Moment hierarchy for the spin-1/2 XXZ model in a field on the trellis lattice with the diagonals of its squares, J = (1, 1, 1, 1), Δ = 2, h = 4

Spins 1/2 with Pauli matrices X, Y, Z sit on the infinite trellis lattice with the diagonals of its squares. Its 2D cell has two sites (A1, A2), and A1(1,0) is A1 shifted by (1,0) cells. Each cell's seven bonds form four symmetry classes:
class 1, J₁ = 1: A1–A1(1,0), A2–A2(1,0) (making chains)
class 2, J₂ = 1: A1–A2(0,−1), A1–A2(1,−1) (making chains)
class 3, J₃ = 1: A1–A2 (making dimers)
class 4, J₄ = 1: A1–A2(1,0), A1–A2(−1,0) (diagonals, making chains)
H = Σ J (XᵢXⱼ + YᵢYⱼ + Δ ZᵢZⱼ) − h Σ Zᵢ counts each bond once, with Δ = 2 and h = 4. Bound the ground-state energy per site, e.

Bounds and proved ranges are rounded outwards (lower ends down, upper ends up). Gaps and percentages come from the printed numbers.

Let t₁, t₂, t₃, t₄ be the means of ⟨XX + YY⟩ over each class, z₁, z₂, z₃, z₄ those of ⟨ZZ⟩ over each class and m that of ⟨Z⟩ over the sites. Then e = t₁ + t₂ + 0.5 t₃ + t₄ + 2z₁ + 2z₂ + z₃ + 2z₄ − 4m. Averaged over spin rotations about z, a bond has ⟨XX⟩ = ⟨YY⟩ = t/2. Let each bond take the field (4/7)|J| from each end. One bond splits into blocks with ZZ = −1 and 1, with levels −4, 0, 6/7, 22/7. Term by term, e ≥ −(7/2) × 4 = −14.0000.

Any state bounds e from above. These repeat a unit along the given cell vectors, perhaps with commuting or disjoint gates on top, so that interval arithmetic can evaluate them on the infinite lattice.
optimized unit | repeated by | e ≤
four unentangled spins | (2,0) (1,−1) | −3.0006
two spins with 7 commuting gates exp(−iθSᶻSᶻ), one a bond, in local axes | (1,0) (0,1) | −3.4431
one 16-site cluster | (3,1) (2,−2) | −3.3543
one 16-site cluster joined by four 4-site gates | (3,1) (2,−2) | −3.4539

The matrix ⟨P†Q⟩ over any list of operators is positive semidefinite in every state. A ground state averaged over symmetries keeps its energy, so entries can be equated under translations and 4 point operations, and many vanish or coincide by spin symmetries and time reversal. Optimizing over the remaining entries, or moments, is a semidefinite program, whose dual certificate is verified in interval arithmetic. The list is centred on A1, with 1 included, and reach is the sum of an operator's sites' distances from the centre, in bonds. For example, with A1, A1(1,0), A2(0,−1), A2 as sites 0 to 3, the matrix's real part includes
P \ Q | X₀ | X₁ | X₂ | iZ₀Y₂ | iZ₀Y₃
X₀ | 1 | (1/2)t₁ | (1/2)t₂ | (1/2)t₂ | (1/2)t₃
X₁ | (1/2)t₁ | 1 | ⟨X₁X₂⟩ | 0 | 0
X₂ | (1/2)t₂ | ⟨X₁X₂⟩ | 1 | −z₂ | 0
iZ₀Y₂ | (1/2)t₂ | 0 | −z₂ | 1 | ⟨Y₂Y₃⟩
iZ₀Y₃ | (1/2)t₃ | 0 | 0 | ⟨Y₂Y₃⟩ | 1

rung | operators added (how many) | moments | e ≥ | relative gap to −3.4539 | seconds
1 | X, Y, Z to reach 1 (24); H's own bond strings to reach 1 (21) | 45 | −4.5489 | 32% | <0.1
2 | X, Y, Z to reach 3 (129); H's own bond strings to reach 3 (120) | 923 | −4.5477 | 32% | 0.9
3 | other Pauli strings on bonds to reach 2 (96) | 1215 | −4.1144 | 19% | 1
4 | X, Y, Z to reach 6 (444); H's own bond strings to reach 4 (168); other Pauli strings on bonds to reach 4 (336) | 3715 | −4.0259 | 17% | 40

Starting from rung 3's −4.1144, each group of operators is either dropped or extended by one shell, and the extensions' gains were used to choose rung 4:
operators | e ≥ if dropped | next reach (how many) | moments | e ≥ if extended
X, Y, Z | −4.8988 | 4 (213) | 1544 | −4.0875
H's own bond strings | −4.1486 | 4 (168) | 1513 | −4.1107
other Pauli strings on bonds | −4.5477 | 3 (240) | 1781 | −4.0416
products of spins two steps apart | absent | 2 (234) | 3147 | −4.0403
Dropping X, Y, Z costs most, 0.7844 or 119% of that rung's gap. Of the extensions that were run, that of products of spins two steps apart gains most, 0.0741 or 11% of that rung's gap.

Rung 4 raises the −14.0000 found by hand to −4.0259, with a separate certificate that isn't printed. So −4.0259 ≤ e ≤ −3.4539, which is 0.4533 to 1.0253 below the unentangled state's −3.0006. Diagonalizing 16 sites with periods (4,0) (1,−2) gives an uncertified −3.6249. Minimizing and maximizing a mean under rung 3 and e ≤ −3.4539 bounds it too.
symmetry-averaged mean | rung 4, uncertified | best trial state | proved range
t₁ | −0.298 | −0.340 | −1.241 to 0.888
t₂ | −0.409 | −0.154 | −1.173 to 0.327
t₃ | 0.006 | 0.124 | not run
t₄ | −0.591 | −0.387 | not run
z₁ | −0.258 | −0.850 | not run
z₂ | −0.305 | −0.018 | not run
z₃ | 0.185 | 0.821 | not run
z₄ | −0.583 | −0.858 | not run
m | 0.156 | 0.001 | −0.071 to 0.406
XX on A1–A2(−1,−1) (2 steps) | 0.057 | not run | −0.541 to 0.594
XX on A1–A1(0,1) (2 steps) | 0.073 | not run | −0.315 to 0.477
XX on A1–A2(−2,−1) (3 steps) | −0.069 | not run | −0.655 to 0.629
XX on A1–A2(1,−2) (3 steps) | −0.034 | not run | not run
XX on A1–A2(−3,−1) (4 steps) | 0.067 | not run | not run

At other values of h, rung 3 and a state with commuting gates, its repeating unit and angles chosen afresh for each row, give these bounds, beside some of the rung's uncertified means:
h | e ≥ | e ≤ | relative gap | m | XX on A1–A2(−1,−1)
1 | −3.8170 | −3.4431 | 11% | 0.04 | 0.06
2 | −3.8763 | −3.4431 | 13% | 0.08 | 0.07
3 | −3.9749 | −3.4431 | 15% | 0.12 | 0.07
5 | −4.2968 | −3.4876 | 23% | 0.20 | 0.09
6 | −4.5235 | −3.7062 | 22% | 0.25 | 0.09
8 | −5.1145 | −4.4043 | 16% | 0.34 | 0.09